Casimir inequalities for a spin-(1, ½, ½) Heisenberg strip with three sites and one pentagon per cell

Each cell n ∈ ℤ has spins aₙ, bₙ and cₙ of lengths 1, ½ and ½ (ħ = 1), and

H = Σₙ [aₙ·cₙ + bₙ·aₙ₊₁ + aₙ·aₙ₊₁ + cₙ·bₙ₊₁].

Bound the ground-state energy per cell, e, in exact rationals by adding angular momenta.

Bounds and percentage ranges are rounded outwards (lower ends down, upper ends up), but a fraction's decimal after ≈ is rounded to the nearest. The gap and percentages come from the printed bounds.

Averaged over n, let x = ⟨aₙ·cₙ + bₙ·aₙ₊₁⟩/2, y = ⟨aₙ·aₙ₊₁⟩ and z = ⟨cₙ·bₙ₊₁⟩, so that e = 2x + y + z. A block here is two groups of spins, with one coupling inside each and one between them. The pairs in a group of total length A add up to [A(A + 1) − Σs(s + 1)]/2, and groups of lengths A ≥ B have a scalar product in [−B(A + 1), AB]. A block's lowest level, averaged over its images under the lattice's symmetries, is a linear inequality on the means, and a linear program combines these.

Single bonds give x ≥ −1, y ≥ −2 and z ≥ −3/4, so e ≥ −2 − 2 − 3/4 = −19/4 = −4.75.

Blocks of three spins:
- c₁·(a₁ + b₂) ≥ −½×(3/2 + 1), so x + z ≥ −5/4 (the last optimum had −7/4).
- a₂·(a₁ + a₃) ≥ −1×(2 + 1), so y ≥ −3/2 (was −2).
Then e = x + (x + z) + y ≥ −1 − 5/4 − 3/2 = −15/4 = −3.75. An optimal point is x = −1, y = −3/2, z = −1/4.

Blocks of four spins:
- a₂·(a₁ + b₁ + c₂) ≥ −1×(2 + 1), so 2x + y ≥ −3 (was −7/2).
- a₂·(a₁ + b₁ + a₃) ≥ −1×(5/2 + 1), so x + 2y ≥ −7/2 (was −4).
Then e = (1/3)(2x + y) + (1/3)(x + 2y) + (x + z) ≥ −1 − 7/6 − 5/4 = −41/12 ≈ −3.4167. An optimal point is x = −5/6, y = −4/3, z = −5/12.

Blocks of five spins:
- a₂·(a₁ + b₁ + c₂ + a₃) ≥ −1×(3 + 1), so x + y ≥ −2 (was −13/6).
Then e = (x + y) + (x + z) ≥ −2 − 5/4 = −13/4 = −3.25. An optimal point is x = −1/2, y = −3/2, z = −3/4. Such blocks of six gain nothing in x, y and z alone.

Bring in the uncoupled p = ⟨aₙ·bₙ + cₙ·aₙ₊₁⟩/2, q = ⟨bₙ·cₙ₊₁⟩, r = ⟨aₙ·cₙ₊₁ + bₙ·aₙ₊₂⟩/2 and t = ⟨aₙ·aₙ₊₂⟩, which must cancel in the end:
- With a₁ + b₁ + c₂ + a₃ of length 0, 1, 2 or 3, 3 a₂·(a₁ + b₁ + c₂ + a₃) + a₁·b₁ + a₁·c₂ + a₁·a₃ + b₁·c₂ + b₁·a₃ + c₂·a₃ is at least 0 − 11/4 = −11/4, −6 − 7/4 = −31/4, −9 + 1/4 = −35/4 or −12 + 13/4 = −35/4, so 6x + 6y + 2p + q + 2r + t ≥ −35/4.
- With a₁ + c₂ + a₃ and b₁ + a₂ of lengths (½, ½), (½, 3/2), (3/2, ½), (3/2, 3/2), (5/2, ½) or (5/2, 3/2), 15 (b₁ + a₂)·(a₁ + c₂ + a₃) + 3 (a₁·c₂ + a₁·a₃ + c₂·a₃) + 35 b₁·a₂ is at least −209/4, −29/4, −221/4, −161/4, −221/4 or −221/4, so 50x + 30y + 18p + 15q + 18r + 3t ≥ −221/4.
- With c₁ + b₂ of length 0 or 1, −a₂·(c₁ + b₂) + c₁·b₂ is at least 0 − 3/4 = −3/4 or −1 + 1/4 = −3/4, so z − 2p ≥ −3/4.
- With a₁ + b₁ of length ½ or 3/2, −3 c₂·(a₁ + b₁) + a₁·b₁ is at least −3/4 − 1 = −7/4 or −9/4 + 1/2 = −7/4, so p − 3q − 3r ≥ −7/4.
- With a₁ + b₁ and c₂ + a₃ of lengths (½, ½), (½, 3/2), (3/2, ½) or (3/2, 3/2), −3 (a₁ + b₁)·(c₂ + a₃) + a₁·b₁ + 3 c₂·a₃ is at least −3/4 − 1 − 3 = −19/4, −9/4 − 1 + 3/2 = −7/4, −9/4 + 1/2 − 3 = −19/4 or −27/4 + 1/2 + 3/2 = −19/4, so 4p − 3q − 6r − 3t ≥ −19/4.
Then e = (7/92)(6x + 6y + 2p + q + 2r + t) + (5/276)(50x + 30y + 18p + 15q + 18r + 3t) + (44/69)(x + z) + (25/69)(z − 2p) + (5/69)(p − 3q − 3r) + (1/23)(4p − 3q − 6r − 3t) ≥ −245/368 − 1105/1104 − 55/69 − 25/92 − 35/276 − 19/92 = −847/276 ≈ −3.0688. An optimal point is x = −39/46, y = −67/69, z = −37/92, p = 4/23, q = 1/4, r = 9/23, t = 18/23.

All two-group blocks of up to six among seven consecutive spins (ordered a₁, b₁, c₁, a₂, …), with 12 unknowns, give e ≥ −2.9301 from 12 inequalities, a separate certificate that is not printed. The uncoupled p, q, r and t were picked with hindsight, by trying subsets of the means in this program's certificate.

From above, take products of blocks in which two groups at full length are coupled to their least total spin. The projection theorem gives the moments, and a bond between blocks has their product. Periods of 1, 2 and 3 cells were searched.
- Single spins, repeated every two cells: point a₁, b₁, c₂ up and c₁, a₂, b₂ down. Then x = −1/2, y = −1 and z = 1/4, so e ≤ −7/4 = −1.75.
- Pairs: nothing lower was found.
- Up to five spins, repeated every three cells: couple b₁ + c₂ (spin 1) with a₂ to a singlet, so that, for example, ⟨b₁·a₂⟩ = −1; couple b₂ + c₃ + a₄ (spin 2) with a₃ + b₃ (spin 3/2) to total spin ½, pointing up, so that, for example, ⟨b₂·b₃⟩ = −3/8, ⟨a₃·a₄⟩ = −3/2, ⟨b₂·a₃⟩ = −3/4, ⟨bᶻ₂⟩ = 1/4, ⟨aᶻ₄⟩ = 1/2, ⟨aᶻ₃⟩ = −1/3 and ⟨bᶻ₃⟩ = −1/6; point c₁ down. Then x = (−1/4 − 2×1 − 3×3/4)/6 = −3/4, y = (2×0 − 3/2)/3 = −1/2 and z = (−1/8 + 2×0)/3 = −1/24, so e ≤ −49/24 ≈ −2.0417.

Numerically, locally translation-invariant density matrices on 9 spins certify e ≥ −2.658 (0.4 s for the best cluster tried), and a matrix-product state of bond dimension 32 certifies e ≤ −2.565 (1 s). The gap between the rational bounds −2.9301 (from all two-group blocks) and −49/24 is 0.888, about 35% of |e| ≈ 2.565. By the numerical bounds, the rational lower bound's own error is 30 to 42% of that gap.

The matrix-product state has x = −0.755, y = −0.898, z = −0.157, p = 0.248, q = 0.201, r = 0.374 and t = 0.218 (uncertified). Its excess over −847/276 is the sum of each inequality's slack times its multiplier:

inequality | slack | multiplier | product
6x + 6y + 2p + q + 2r + t ≥ −35/4 | 0.495 | 7/92 | 0.038
50x + 30y + 18p + 15q + 18r + 3t ≥ −221/4 | 5.425 | 5/276 | 0.098
x + z ≥ −5/4 | 0.338 | 44/69 | 0.216
z − 2p ≥ −3/4 | 0.097 | 25/69 | 0.035
p − 3q − 3r ≥ −7/4 | 0.273 | 5/69 | 0.020
4p − 3q − 6r − 3t ≥ −19/4 | 2.241 | 1/23 | 0.097

These products, from the rounded means, add up to 0.504.

With coupling J on the z bonds, e = 2x + y + Jz. Leaving out the uncoupled pairs, the inequalities above give:

J | optimal x, y, z | e ≥
0 to 1 | −1, −1, −1/4 | −3 − (1/4)J
1 to 4 | −1/2, −3/2, −3/4 | −5/2 − (3/4)J